A one-dimensional mixture of two Bose gases and one Fermi gas with contact repulsion

Spinless particles fill an infinite line, with ħ = 1, total density 1 and pair potentials λc δ(x − x′). We bound the ground-state energy per particle, E, at λ = 0.05, 0.2, 0.5 and 5.

Species | Density | Mass | c with A | c with B | c with C
A (boson) | 0.2 | 1 | 4 | 4 | 1
B (boson) | 0.6 | 2 | 4 | 4 | 2
C (fermion) | 0.2 | 1 | 1 | 2 | –

Bounds on E and e(γ) are rounded outwards (lower ones down, upper ones up). Gaps come from the printed numbers.

A Lieb–Liniger gas of density n, inverse mass μ and coupling g has the energy density μn³e(γ)/2, with γ = g/(μn). Here e rises from γ at weak coupling to π²/3, and is enclosed from its integral equation, at the unrounded γ. The lowest state of any symmetry is bosonic, so this is a lower bound for any set of species that share μ and g. Split H into such pieces, where the μ's of those that hold a species add to at most its 1/mass, and the g's of those that hold a pair to at most its λc. The pieces' energies add to a lower bound. Like fermions never meet, so their coupling counts as ∞.

λ | Piece | n | μ | g | γ | e(γ) ≥ | Energy
0.05 | ABC | 1 | 0.1 | 0.05 | 0.500 | 0.3659 | 0.01830
0.05 | AB | 0.8 | 0.396 | 0.15 | 0.473 | 0.3495 | 0.03543
0.05 | C | 0.2 | 0.9 | ∞ | ∞ | 3.289 | 0.01184
So E ≥ 0.0655. Unused coupling: BC 0.05.
0.2 | ABC | 1 | 0.15 | 0.2 | 1.33 | 0.7923 | 0.0594
0.2 | AB | 0.8 | 0.24 | 0.4 | 2.08 | 1.078 | 0.0662
0.2 | BC | 0.8 | 0.108 | 0.2 | 2.31 | 1.154 | 0.0319
0.2 | A | 0.2 | 0.61 | 0.2 | 1.64 | 0.9177 | 0.0022
0.2 | C | 0.2 | 0.742 | ∞ | ∞ | 3.289 | 0.0098
So E ≥ 0.169. Unused coupling: AB 0.2.
0.5 | ABC | 1 | 0.17 | 0.5 | 2.94 | 1.336 | 0.1136
0.5 | AB | 0.8 | 0.22 | 1 | 5.68 | 1.874 | 0.1055
0.5 | BC | 0.8 | 0.11 | 0.5 | 5.68 | 1.874 | 0.0528
0.5 | A | 0.2 | 0.61 | 0.5 | 4.10 | 1.604 | 0.0039
0.5 | C | 0.2 | 0.72 | ∞ | ∞ | 3.289 | 0.0095
So E ≥ 0.285. Unused coupling: AB 0.5.
5 | ABC | 1 | 0.476 | 5 | 10.5 | 2.345 | 0.558
5 | AB | 0.8 | 0.011 | 3.9 | 443 | 3.260 | 0.009
5 | BC | 0.8 | 0.013 | 5 | 481 | 3.262 | 0.011
5 | A | 0.2 | 0.513 | 11.1 | 108 | 3.171 | 0.007
5 | C | 0.2 | 0.511 | ∞ | ∞ | 3.289 | 0.007
So E ≥ 0.59. Unused coupling: AB 11.1, BB 6.1.

From above, a group of species shares one Lieb–Liniger wavefunction, with μ averaged over its particles and g over its pairs. Groups that overlap are independent, and add the mean field λc n n′ for each two of their species. Separate domains divide the line; n is then the density inside one, and its energy is weighted by its share.

λ | Group | Domain (share) | n | μ | g | γ | e(γ) ≤ | Energy
0.05 | AB | 1 (1) | 0.8 | 0.625 | 0.2 | 0.400 | 0.3030 | 0.04848
0.05 | C | 1 (1) | 0.2 | 1 | ∞ | ∞ | 3.290 | 0.01316
Mean field adds 0.01400, so E ≤ 0.0757.
0.2 | AB | 1 (1) | 0.8 | 0.625 | 0.8 | 1.60 | 0.9024 | 0.1444
0.2 | C | 1 (1) | 0.2 | 1 | ∞ | ∞ | 3.290 | 0.0132
Mean field adds 0.0560, so E ≤ 0.214.
0.5 | AB | 1 (1) | 0.8 | 0.625 | 2 | 4.00 | 1.585 | 0.2536
0.5 | C | 1 (1) | 0.2 | 1 | ∞ | ∞ | 3.290 | 0.0132
Mean field adds 0.1400, so E ≤ 0.407.
5 | A | 1 (0.22) | 10/11 | 1 | 20 | 22.0 | 2.769 | 0.229
5 | B | 2 (0.54) | 10/9 | 0.5 | 20 | 36.0 | 2.954 | 0.547
5 | C | 3 (0.24) | 5/6 | 1 | ∞ | ∞ | 3.290 | 0.228
So E ≤ 1.01.

Method | λ = 0.05 | λ = 0.2 | λ = 0.5 | λ = 5
E ≥, pieces of one species (0.02 s per λ) | 0.0407 | 0.087 | 0.130 | 0.19
E ≥, pieces of up to two species (0.05 s) | 0.0600 | 0.151 | 0.250 | 0.45
E ≥, pieces of up to three species (0.07 s) | 0.0655 | 0.169 | 0.285 | 0.59
E ≤, all independent | 0.0788 | 0.240 | 0.511 | 4.00
E ≤, one group | 1.1515 | 1.152 | 1.152 | 1.16
E ≤, all apart | 0.1572 | 0.352 | 0.560 | 1.01
E ≤, best grouping | 0.0757 | 0.214 | 0.407 | 1.01
best gap/upper bound | 13% | 21% | 30% | 42%